27 free fermions in a polyomino of 15 squares

· · A B · ·
· · C D · ·
E F G H I J
K L M · N ·
O · · · · ·

A to O are unit squares. Spinless fermions fill the lowest 27 levels λₙ of the continuum −∇² in their union, which has hard walls. Bound each level and the total energy. What would spin change?

Bounds are rounded outwards (lower ones down, upper ones up). Gaps and percentages come from the printed bounds.

With area 15, the Li–Yau bound on the sum is 2π×27²/15 ≥ 305.3. Cutting the region into rectangles, and freeing each side that isn't entirely wall, lowers every level. A rectangle's levels are π² times the sum of (half-waves/length)² along x and y:

piece | size | hard on | levels/π²
ABCD | 2×2 | left, right, top | (1/2)² + (1/4)² = 5/16; (1/2)² + (3/4)² = 13/16; 1 + (1/4)² = 17/16; 1 + (3/4)² = 25/16; (1/2)² + (5/4)² = 29/16; (3/2)² + (1/4)² = 37/16; too high: 1 + (5/4)² = 41/16
EKO | 1×3 | left, bottom, top | (1/2)² + (1/3)² = 13/36; (1/2)² + (2/3)² = 25/36; (1/2)² + 1 = 5/4; (1/2)² + (4/3)² = 73/36; too high: (3/2)² + (1/3)² = 85/36
FGLM | 2×2 | bottom | 0 + (1/4)² = 1/16; (1/2)² + (1/4)² = 5/16; 0 + (3/4)² = 9/16; (1/2)² + (3/4)² = 13/16; 1 + (1/4)² = 17/16; 0 + (5/4)² = 25/16; 1 + (3/4)² = 25/16; (1/2)² + (5/4)² = 29/16; (3/2)² + (1/4)² = 37/16; too high: 1 + (5/4)² = 41/16
H | 1×1 | bottom | 0 + (1/2)² = 1/4; 1 + (1/2)² = 5/4; 0 + (3/2)² = 9/4; too high: 1 + (3/2)² = 13/4
IJ | 2×1 | right, top | (1/4)² + (1/2)² = 5/16; (3/4)² + (1/2)² = 13/16; (5/4)² + (1/2)² = 29/16; (1/4)² + (3/2)² = 37/16; too high: (3/4)² + (3/2)² = 45/16
N | 1×1 | left, right, bottom | 1 + (1/2)² = 5/4; too high: 1 + (3/2)² = 13/4

Hard partitions raise every level:

piece | size | levels/π²
ABCD | 2×2 | (1/2)² + (1/2)² = 1/2; (1/2)² + 1 = 5/4; 1 + (1/2)² = 5/4; 1 + 1 = 2; (1/2)² + (3/2)² = 5/2; (3/2)² + (1/2)² = 5/2; 1 + (3/2)² = 13/4; (3/2)² + 1 = 13/4; too high: (1/2)² + 2² = 17/4
EFGKLM | 3×2 | (1/3)² + (1/2)² = 13/36; (2/3)² + (1/2)² = 25/36; (1/3)² + 1 = 10/9; 1 + (1/2)² = 5/4; (2/3)² + 1 = 13/9; 1 + 1 = 2; (4/3)² + (1/2)² = 73/36; (1/3)² + (3/2)² = 85/36; (2/3)² + (3/2)² = 97/36; (4/3)² + 1 = 25/9; (5/3)² + (1/2)² = 109/36; 1 + (3/2)² = 13/4; (5/3)² + 1 = 34/9; too high: (4/3)² + (3/2)² = 145/36
HIJ | 3×1 | (1/3)² + 1 = 10/9; (2/3)² + 1 = 13/9; 1 + 1 = 2; (4/3)² + 1 = 25/9; (5/3)² + 1 = 34/9; too high: (1/3)² + 2² = 37/9
N, O | 1×1 | 1 + 1 = 2; too high: 1 + 2² = 5

Crouzeix–Raviart levels μₙ on triangles of diameter at most h give 1/λₙ ≤ 1/μₙ + (0.1893h)² (Liu). This proves λ₃₀ ≥ 34.2, which lets the Lehmann–Goerisch method turn 29 piecewise polynomial Ritz functions into lower bounds. Level by level, there are four lower bounds and two upper ones:

n | ≥ cut | ≥ enclosing 6×5 box | ≥ Liu | ≥ Lehmann | ≤ Ritz | ≤ partitioned
1 | 0.61 | 0.66 | 2.90 | 2.92281 | 2.92283 | 3.57
2 | 2.46 | 1.49 | 3.72 | 3.73114 | 3.73115 | 4.94
3 | 3.08 | 1.85 | 5.72 | 5.75588 | 5.75590 | 6.86
4 | 3.08 | 2.67 | 7.01 | 7.06518 | 7.06520 | 10.97
5 | 3.08 | 2.86 | 8.18 | 8.26737 | 8.26741 | 10.97
6 | 3.56 | 3.82 | 9.94 | 10.01722 | 10.01725 | 12.34
7 | 5.55 | 4.04 | 10.28 | 10.36148 | 10.36151 | 12.34
8 | 6.85 | 4.64 | 11.30 | 11.36863 | 11.36865 | 12.34
9 | 8.01 | 4.78 | 12.47 | 12.55204 | 12.55206 | 14.26
10 | 8.01 | 5.96 | 12.79 | 12.87905 | 12.87908 | 14.26
11 | 8.01 | 6.02 | 14.20 | 14.29362 | 14.29364 | 19.74
12 | 10.48 | 6.59 | 14.85 | 14.95364 | 14.95366 | 19.74
13 | 10.48 | 7.24 | 16.47 | 16.59553 | 16.59556 | 19.74
14 | 12.33 | 7.41 | 16.98 | 17.10480 | 17.10482 | 19.74
15 | 12.33 | 7.93 | 18.59 | 18.79821 | 18.79828 | 19.74
16 | 12.33 | 8.43 | 19.60 | 19.73920 | 19.73921 | 20.02
17 | 15.42 | 8.78 | 19.94 | 20.10197 | 20.10199 | 23.31
18 | 15.42 | 10.14 | 21.42 | 21.67140 | 21.67149 | 24.68
19 | 15.42 | 10.26 | 22.29 | 22.53186 | 22.53193 | 24.68
20 | 17.88 | 10.40 | 23.84 | 24.11141 | 24.11158 | 26.60
21 | 17.88 | 10.70 | 23.99 | 24.26184 | 24.26197 | 27.42
22 | 17.88 | 10.96 | 25.08 | 25.37053 | 25.37076 | 27.42
23 | 20.01 | 11.44 | 27.20 | 27.54493 | 27.54540 | 29.89
24 | 22.20 | 12.33 | 27.74 | 28.05847 | 28.05910 | 32.08
25 | 22.82 | 13.17 | 28.39 | 28.79150 | 28.79209 | 32.08
26 | 22.82 | 13.42 | 28.96 | 29.36108 | 29.36174 | 32.08
27 | 22.82 | 13.82 | 29.11 | 29.48116 | 29.48185 | 37.29

Below, bracketing sums the cut and partitioned columns, and the finer Liu row and the last row sum theirs. The other rows are separate runs. Rows with a polynomial degree use Lehmann–Goerisch and Ritz, on meshes that are plain or graded towards the re-entrant corners. Liu's totals are compared with the last upper bound.

method | size | total ≥ | total ≤ | gap/upper | time
bracketing | 6 and 5 pieces | 320 | 540 | 41% | –
Liu, h = 0.35 | 672 edges | 408.4 | – | 13% | 0.1 s
Liu, h = 0.088 | 11328 edges | 462.9 | – | 1.0% | 2.5 s
degree 2 | 193 functions | no bound, as Ritz value 29 is 35.08 | 490.0 | – | 20 ms
degree 3 | 469 functions | 461.7 | 469.3 | 1.6% | 80 ms
degree 3, graded | 1081 functions | 465.1 | 468.4 | 0.70% | 0.2 s
degree 5, graded | 4861 functions | 467.6919 | 467.6962 | 0.00092% | 0.8 s

With spin ½, the 27 particles can share orbitals.

up, down | lower | upper | share of the polarized energy
26, 1 | 441.13 | 441.14 | 94%
25, 2 | 415.50 | 415.51 | 89%
24, 3 | 392.46 | 392.48 | 84%
23, 4 | 371.47 | 371.48 | 79%
22, 5 | 352.19 | 352.20 | 75%
21, 6 | 336.84 | 336.85 | 72%
20, 7 | 322.94 | 322.95 | 69%
19, 8 | 310.20 | 310.21 | 66%
18, 9 | 300.22 | 300.23 | 64%
17, 10 | 291.42 | 291.43 | 62%
16, 11 | 285.62 | 285.63 | 61%
15, 12 | 280.83 | 280.84 | 60%
14, 13 | 278.63 | 278.64 | 60%